Delsarte–Yudin bounds for 86 particles on the sphere S³ with the Yukawa repulsion exp(−2r)/r

N = 86 classical particles lie on the unit sphere in ℝ⁴, and r is the chord between two. The energy E sums exp(−2r)/r over all 3655 pairs, and E₀ is its minimum.

Bounds are rounded outwards (lower ones down, upper ones up). Gaps come from the printed bounds, and shares of the gap are rounded so that they add up.

Write exp(−2r)/r as f(t), with t = x·y = 1 − r²/2. The zonal polynomials of S³ are P₁ = t, P₂ = (4t² − 1)/3, P₃ = 2t³ − t, P₄ = (16t⁴ − 12t² + 1)/5, P₅ = (16t⁵ − 16t³ + 3t)/3, P₆ = (64t⁶ − 80t⁴ + 24t² − 1)/7, P₇ = 16t⁷ − 24t⁵ + 10t³ − t, … By the addition theorem, each structure factor S_k = 1 + (1/43) Σ_pairs P_k(t) is a sum of squares. For h = Σ c_k P_k,
E = 3698 c₀ − 43 h(1) + Σ_pairs (f − h) + 43 Σ_(k≥1) c_k S_k,
so E₀ ≥ 3698 c₀ − 43 h(1) if h ≤ f and c₁, c₂, … ≥ 0.

Where should h touch f? The uniform moments are ⟨t^j⟩ = 0, 1/4, 0, 1/8, 0, 5/64, 0, 7/128, 0, … If S₁ to S_m vanished, a particle's 85 partners would have Σ t^j = 86⟨t^j⟩ − 1 = −1, 41/2, −1, 39/4, −1, 183/32, −1, 237/64, −1, … up to j = m. Rule m, the Gauss or Radau quadrature for these sums, puts w partners at each root t of a polynomial. As f's derivatives are nonnegative, its Hermite interpolant there is an h ≤ f. Each has c_k ≥ 0, and proves E₀ ≥ 43 Σ w f. The last column is the rule's own 1 + Σ w P_(m+1)(t), which no real configuration can make negative. All entries are calculated from the unrounded t and w.
m | polynomial | t (w) | f(t) | lower bound | S_(m+1)
1 | 85t + 1 | −0.012 (85) | 0.04087 | 149 | −27
2 | (t + 1)(56t − 13) | −1 (16.83), 0.232 (68.17) | 0.009158, 0.06768 | 205 | −30
3 | 54t² + 2t − 13 | −0.510 (41.92), 0.472 (43.08) | 0.01782, 0.1248 | 263.3 | −15
4 | (t + 1)(78t² − 22t − 13) | −1 (5.93), −0.291 (46.73), 0.573 (32.33) | 0.009158, 0.02503, 0.1704 | 289.5 | −16
5 | 72t³ + 6t² − 34t − 1 | −0.716 (20.6), −0.029 (41.78), 0.662 (22.62) | 0.01328, 0.03953, 0.2348 | 311.1 | −9.6
6 | (t + 1)(528t³ − 138t² − 198t + 23) | −1 (2.71), −0.555 (27.2), 0.111 (37.11), 0.705 (17.98) | 0.009158, 0.01666, 0.05212, 0.2807 | 320.7 | −9.4
7 | 448t⁴ + 80t³ − 306t² − 30t + 23 | −0.819 (10.98), −0.345 (29.18), 0.246 (30.56), 0.740 (14.27) | 0.01155, 0.02294, 0.06977, 0.3279 | 327.12 | −5.3
8 | (t + 1)(1840t⁴ − 256t³ − 1104t² + 96t + 69) | −1 (1.38), −0.707 (15.71), −0.223 (28.69), 0.315 (26.6), 0.755 (12.62) | 0.009158, 0.01344, 0.02800, 0.08214, 0.3525 | 329.38 | −3.6
9 | 496t⁵ + 240t⁴ − 400t³ − 144t² + 57t + 9 | −0.889 (5.46), −0.578 (17.56), −0.131 (26.29), 0.353 (23.82), 0.762 (11.87) | 0.01054, 0.01611, 0.03283, 0.09042, 0.3639 | 330.14 | 1.3
At m = 10, the rule has a root outside (−1, 1). Rule 9 has S₁₁ = 8.6, S₁₂ = 0.68, S₁₃ = −4.5, S₁₄ = 1.5, S₁₅ = 0.80.

For an explicit h of degree 6, round the nodes to −1, −0.6, −0.6, 0.1, 0.1, 0.7, 0.7 (doubled where h is tangent). Calculated unrounded and shown to 4 decimals, f's divided differences are
order 0: 0.0092, 0.0156, 0.0156, 0.0509, 0.0509, 0.2742, 0.2742
order 1: 0.0162, 0.0223, 0.0505, 0.1042, 0.3722, 1.1651
order 2: 0.0155, 0.0402, 0.0768, 0.4465, 1.3216
order 3: 0.0224, 0.0524, 0.2844, 1.4584
order 4: 0.0272, 0.1785, 0.9031
order 5: 0.089, 0.5574
order 6: 0.2755
h = 0.0092 + 0.0162(t + 1) + 0.0155(t + 1)(t + 0.6) + 0.0224(t + 1)(t + 0.6)² + 0.0272(t + 1)(t + 0.6)²(t − 0.1) + 0.089(t + 1)(t + 0.6)²(t − 0.1)² + 0.2755(t + 1)(t + 0.6)²(t − 0.1)²(t − 0.7)
= 0.0413 + 0.0883t + 0.0785t² − 0.0185t³ + 0.1308t⁴ + 0.4472t⁵ + 0.2755t⁶
= 0.0988 + 0.2188 P₁ + 0.2487 P₂ + 0.2143 P₃ + 0.1485 P₄ + 0.0838 P₅ + 0.0301 P₆.
Here f − h = (t + 1)(t + 0.6)²(t − 0.1)²(t − 0.7)² f⁽⁷⁾(ξ)/5040 ≥ 0, h(1) = 1.043 and E₀ ≥ 320.

Rule 9 violates S₁₃ ≥ 0. Linear programs go further, with h ≤ f proved in interval arithmetic.
degree | k > 9 held at S_k ≈ 0 | nearest shells t (w) with w ≥ 0.01, uncertified | lower bound | next S_k ≤ −0.002 (k ≤ 28) | seconds
13 | 13 | −0.048 (19.45), 0.368 (22.23), 0.763 (11.68) | 330.277 | S₁₄ = −2.2 | 0.05
14 | 12, 13, 14 | 0.017 (14.02), 0.375 (21.33), 0.763 (11.63) | 330.302 | S₁₅ = −2.8 | 0.06
15 | 13, 14, 15 | 0.174 (11.35), 0.402 (17.07), 0.765 (11.44) | 330.395 | S₁₆ = −0.064 | 0.04
16 | 13, 14, 15, 16 | 0.177 (11.36), 0.402 (16.99), 0.765 (11.44) | 330.395 | S₂₀ = −0.98 | 0.06
28 | 13, 14, 15, 16, 20, 25, 26 | 0.207 (10.35), 0.407 (16.11), 0.765 (11.43) | 330.401 | – | 0.1

The best of 1000 numerical descents has, numerically, 45 kinds of site, with t from −0.97 to 0.820. Its verified energy gives 330.401 ≤ E₀ ≤ 331.170. Random positions average 454.0, so the correlation energy (the amount that the upper bound saves) is 122.8. Relative to the correlation energy, the gap is 148% at degree 1, 103% at 2, 55% at 3, 34% at 4, 16% at 5, 8.5% at 6, 3.3% at 7, 1.5% at 8, 0.84% at 9, 0.73% at 13, 0.71% at 14, 0.63% at 15, 0.63% at 16 and 0.63% at 28.

Of the remaining gap of 0.769, Σ (f − h) supplies 55.2% (all shares are uncertified, and from unrounded values). Here the trial's pairs are assigned to the relaxed optimum's nearest shell in t, for the first 7 of 9:
r | partners, relaxed | partners, trial | share of gap
0.686 | 11.4 | 11.86 | 45.3%
1.089 | 16.1 | 15.84 | 2.7%
1.259 | 10.4 | 9.67 | 0.1%
1.407 | 3.83 | 6.58 | under 0.1%
1.537 | 20.4 | 17.07 | under 0.1%
1.696 | 0.94 | 5.21 | under 0.1%
1.734 | 8.78 | 5.33 | under 0.1%
The S_k supply 44.8%, with 7.1% from those that the next table leaves out. Forbidding P_k at degree 28 adds the last column to the relative gap. A 0 means zero within the solvers' tolerance.
k | c_k | relaxed S_k | trial S_k | share of gap | loss
1 | 0.244 | 0 | 3.0×10⁻⁸ | under 0.1% | 218%
2 | 0.297 | 0 | 3.2×10⁻⁵ | 0.1% | 131%
7 | 0.0609 | 0 | 0.0097 | 3.3% | 6.9%
8 | 0.0268 | 0 | 0.042 | 6.3% | 2.1%
9 | 0.00895 | 0 | 0.49 | 24.5% | 0.45%
10 | 0 | 2.8 | 3.1 | 0% | 0
11 | 0 | 5.5 | 3.7 | 0% | 0
12 | 0 | 0.031 | 0.53 | 0% | 0
13 | 0.00224 | 0 | 0.28 | 3.5% | 0.15%

No slack term can exceed the gap, so a ground state has every r ≥ 0.28 (by interval bounds on the last f − h; the trial's least is 0.600) and S₁ ≤ 0.769/(43c₁) ≤ 0.074, or |Σx| ≤ 2.6.